Quantum Max Cut on a square cupola, with weights

On 12 qubits, hᵢⱼ = (1 − SWAPᵢⱼ)/2 projects on a singlet. Bound the top eigenvalue λ of Σ w hᵢⱼ over the 20 edges:
w = 2 on 1–8, 2–3, 4–5, 6–7, 9–10, 9–12, 10–11, 11–12
w = 1 on 1–2, 1–9, 2–9, 3–4, 3–10, 4–10, 5–6, 5–11, 6–11, 7–8, 7–12, 8–12

Bounds are rounded outwards (lower ones down, upper ones up). Percentages come from the printed bounds, and the share of λ that the matching achieves is rounded down.

Any state's score bounds λ from below. A maximum cut, {1,3,5,7,10,12} | {2,4,6,8,9,11}, misses 2–9, 3–10, 6–11, 7–12, and scores 24/2 as a product state. Singlets on the matching 1–8, 2–3, 4–5, 6–7, 9–12, 10–11 leave 1/4 on the other edges, and score 12 + 16/4 = 16.

From above, a star of d edges has Σh ≤ (d+1)/2, so the positive parts of 2⟨h⟩ − 1 form a fractional matching. Its dual, yᵢ + yⱼ ≥ w with y = 2 on {2,6,8} and 1 on {4,5,9,10,11,12} (0 elsewhere), gives λ ≤ (28 + 12)/2 = 20.

Squares of Hermitian operators are nonnegative, and expand by h² = h and {hᵢⱼ, hᵢₖ} = (hᵢⱼ + hᵢₖ − hⱼₖ)/2. Images are under the 8 symmetries generated by (1 2)(3 8)(4 7)(5 6)(10 12) and (1 3 5 7)(2 4 6 8)(9 10 11 12).
  (10 − 3(h₁,₂ + h₁,₉) − 8h₁,₈)² = 100 − 34.5(h₁,₂ + h₁,₉) − 72h₁,₈ − 12(h₂,₈ + h₈,₉) − 4.5h₂,₉, weight 3, 8 images
  (9 − 2(h₁,₉ + h₂,₉) − 5(h₉,₁₀ + h₉,₁₂))² = 81 − 20(h₁,₉ + h₂,₉) − 42.5(h₉,₁₀ + h₉,₁₂) − 2h₁,₂ − 5(h₁,₁₀ + h₁,₁₂ + h₂,₁₀ + h₂,₁₂) − 12.5h₁₀,₁₂, weight 5, 4 images
The weighted sum is ≥ 0, with constant 8×3×100 + 4×5×81 = 4020. Dropping non-edges, each coefficient of −h should reach 217w:
  1–2, 3–4, 5–6, 7–8: 2×3×34.5 + 5×2 = 217
  1–8, 2–3, 4–5, 6–7: 2×3×72 = 432, short by 2 each
  8 edges like 1–9: 3×34.5 + 3×4.5 + 5×20 = 217
  9–10, 9–12, 10–11, 11–12: 2×5×42.5 = 425, short by 9 each
Since h ≤ 1, λ ≤ (4020 + 44)/217 < 18.7282.

Diagonalization certifies 17.70078 ≤ λ ≤ 17.70079. Measured from the lower end, the stars are 13% off and these squares 5.8%. At level k of a hierarchy, a semidefinite program finds the best sum of squares of degree-k polynomials in Paulis or swaps:
  Pauli level 1 (12 moments): λ ≤ 23.5001, 33% off
  swap level 1 (224 moments): λ ≤ 17.7969, 0.54% off
  Pauli level 2 (224 moments, 0.2 s): λ ≤ 17.7309, 0.17% off
  swap level 1 plus products of two edges (1030 moments, 3 s): λ ≤ 17.70079, <0.001% off

Uncertified ⟨h⟩ at swap level 1 (in brackets, the top eigenstate), for one edge of each symmetry class: 0.36 (0.32) on 1–2, 0.93 (0.95) on 1–8, 0.40 (0.38) on 1–9, 0.72 (0.72) on 9–10.

Total spin 6 scores 0. For each lower total spin S, the top eigenvalue, and its bound from swap level 1 with ⟨hS²⟩ = S(S+1)⟨h⟩ imposed:
  S = 5, irrep [11,1], dimension 12 − 1 = 11: x/2 ≈ 5.186, where x² − 15x + 48 = 0; bound 5.187
  S = 4, irrep [10,2], dimension 66 − 12 = 54: 8.715; bound 9.180
  S = 3, irrep [9,3], dimension 220 − 66 = 154: 11.600; bound 12.659
  S = 2, irrep [8,4], dimension 495 − 220 = 275: 14.123; bound 15.293
  S = 1, irrep [7,5], dimension 792 − 495 = 297: 16.166; bound 16.979
  S = 0, irrep [6,6], dimension 924 − 792 = 132: 17.701; bound 17.797
Only S = 0 has a bound reaching λ.

By the printed squares alone, the matching achieves 16/18.7282 ≥ 85.4% of λ.